The mixture A₅B₅C₂ in a two-dimensional trap, with Gaussian forces

Five bosons A of mass 3, five bosons B of mass 3 and two bosons C of mass 1 move in ℝ², each with p²/2m + ½mx² (ħ = ω = 1). A pair at distance r has V = −0.5 exp(−r²/4) for AA, V = −0.5 exp(−r²/4) for AB, V = −2 exp(−r²/4) for AC, V = −0.5 exp(−r²/4) for BB, V = exp(−r²/4) for BC and V = 0.5 exp(−r²/4) for CC. E is the ground-state energy.

Bounds, including those on the pairs' levels, are rounded outwards (lower ones down, upper ones up). The gap and percentages come from the printed numbers.

The total mass is 15 + 15 + 2 = 32. Post's identity makes H − 1 a sum of pair terms ½wp² + ½kr² + V, with k = mm′/32 and w = (m + m′)²/(32mm′). Bazley's projection certifies their levels.
pair | number | k | w | √(wk) | first order | level ≥
AA | 10 | 9/32 | 1/8 | 0.1875 | 0.1875 − 0.4286 | −0.2493
AB | 25 | 9/32 | 1/8 | 0.1875 | 0.1875 − 0.4286 | −0.2493
AC | 10 | 3/32 | 1/6 | 0.1250 | 0.1250 − 1.5000 | −1.5922
BB | 10 | 9/32 | 1/8 | 0.1875 | 0.1875 − 0.4286 | −0.2493
BC | 10 | 3/32 | 1/6 | 0.1250 | 0.1250 + 0.7500 | 0.6068
CC | 1 | 1/32 | 1/8 | 0.06250 | 0.0625 + 0.3333 | 0.2509
So E ≥ 1 − 10 × 0.2493 − 25 × 0.2493 − 10 × 1.5922 − 10 × 0.2493 + 10 × 0.6068 + 0.2509 = −19.8216.

The internal kinetic energy of A₅, B₅ and C₂ can be reshared, since any normalized mix of pᵢ − P/N, pⱼ − P′/N′ and two species' relative momentum is conjugate to r, with P and P′ their total momenta. A share s from N bosons of total mass M gives like pairs w = 4s/M, and n unlike pairs √w = Σ√(s(N − 1)²/Mn) + √((M + M′)²/32MM′n). A gives 0.371 (was 15/32) to AA, 0.369 (was 15/32) to AB and 0.26 (was 1/16) to AC; B gives 0.489 (was 15/32) to AB, 0.486 (was 15/32) to BB and 0.025 (was 1/16) to BC; C gives 0.92 (was 15/32) to AC, 0.068 (was 15/32) to BC and 0.012 (was 1/16) to CC (1.3 s to optimize).
pair | w, rounded down | √(wk) | first order | level ≥
AA | 0.371 × 4/15 ≥ 0.098933 | 0.1668 | 0.1668 − 0.4354 | −0.2763
AB | [√(0.369 × 16/375) + √(0.489 × 16/375) + √(1/200)]² ≥ 0.11602 | 0.1806 | 0.1806 − 0.4308 | −0.2582
AC | [√(0.26 × 8/75) + √(0.92 × 1/20) + √(289/9600)]² ≥ 0.30748 | 0.1698 | 0.1698 − 1.3767 | −1.4553
BB | 0.486 × 4/15 ≥ 0.12960 | 0.1909 | 0.1909 − 0.4275 | −0.2448
BC | [√(0.025 × 8/75) + √(0.068 × 1/20) + √(289/9600)]² ≥ 0.080346 | 0.08679 | 0.0868 + 0.8121 | 0.5767
CC | 0.012 × 2 ≥ 0.024000 | 0.02739 | 0.0274 + 0.4101 | 0.2194
Now E ≥ 1 − 10 × 0.2763 − 25 × 0.2582 − 10 × 1.4553 − 10 × 0.2448 + 10 × 0.5767 + 0.2194 = −19.2326.

From above take exp(−½Σar²), with a = 0.4 for AA, 0.34 for AB, 0.33 for AC, 0.38 for BB, −0.018 for BC and 0.021 for CC. A pair has ⟨r²⟩ = R and ⟨exp(−r²/4)⟩ = (1 + R/4)^(−1), where R is its resistance in a network of conductances a. Modes within A have stiffness 5 × 0.4 + 5 × 0.34 + 2 × 0.33 = 4.36, within B have stiffness 5 × 0.34 + 5 × 0.38 − 2 × 0.018 = 3.564 and within C have stiffness 5 × 0.33 − 5 × 0.018 + 2 × 0.021 = 1.602. Energies are rounded up.
pair | R | (1/2)a(1/m + 1/m′) | (1/2)kR | ⟨V⟩ | all such pairs
AA | 2/4.36 ≈ 0.4587 | 0.1334 | 0.0646 | −0.4485 | −2.5050
AB | (4/5)/4.36 + (4/5)/3.564 + 1/8.310 ≈ 0.5283 | 0.1134 | 0.0743 | −0.4416 | −6.3475
AC | (4/5)/4.36 + (1/2)/1.602 + 1/3.116 ≈ 0.8165 | 0.2200 | 0.0383 | −1.6609 | −14.0260
BB | 2/3.564 ≈ 0.5612 | 0.1267 | 0.0790 | −0.4384 | −2.3270
BC | (4/5)/3.564 + (1/2)/1.602 + 1/2.197 ≈ 0.9917 | −0.0120 | 0.0465 | 0.8014 | 8.3590
CC | 2/1.602 ≈ 1.2484 | 0.0210 | 0.0196 | 0.3811 | 0.4217
With the centre of mass, E ≤ −15.4248.

So −19.2326 ≤ E ≤ −15.4248. The gap 3.8078 is 8.5% of the trial state's Σ|⟨V⟩| = 44.9, and resharing closed 13% of Post's. Gaussians of the unrounded widths overshoot the reshared levels by totals of 0.0024 for AA, 0.0176 for AB, 0.2099 for AC, 0.0087 for BB, 3.1171 for BC and 0.1909 for CC, leaving 0.2612 for the trial state's extra kinetic energy and rounding. Attraction wins, as E is below the free 12. Without the trap this state has internal energy −20.585 or less, so some of the atoms bind by themselves.

Changing only AB gives:
V for AB | A's share to AB | Post | reshared | upper
0.5 exp(−r²/4) | 0.11 | 1.475 | 2.617 | 6.063
−0.25 exp(−r²/4) | 0.317 | −14.317 | −13.688 | −9.934
−exp(−r²/4) | 0.454 | −31.020 | −30.432 | −26.562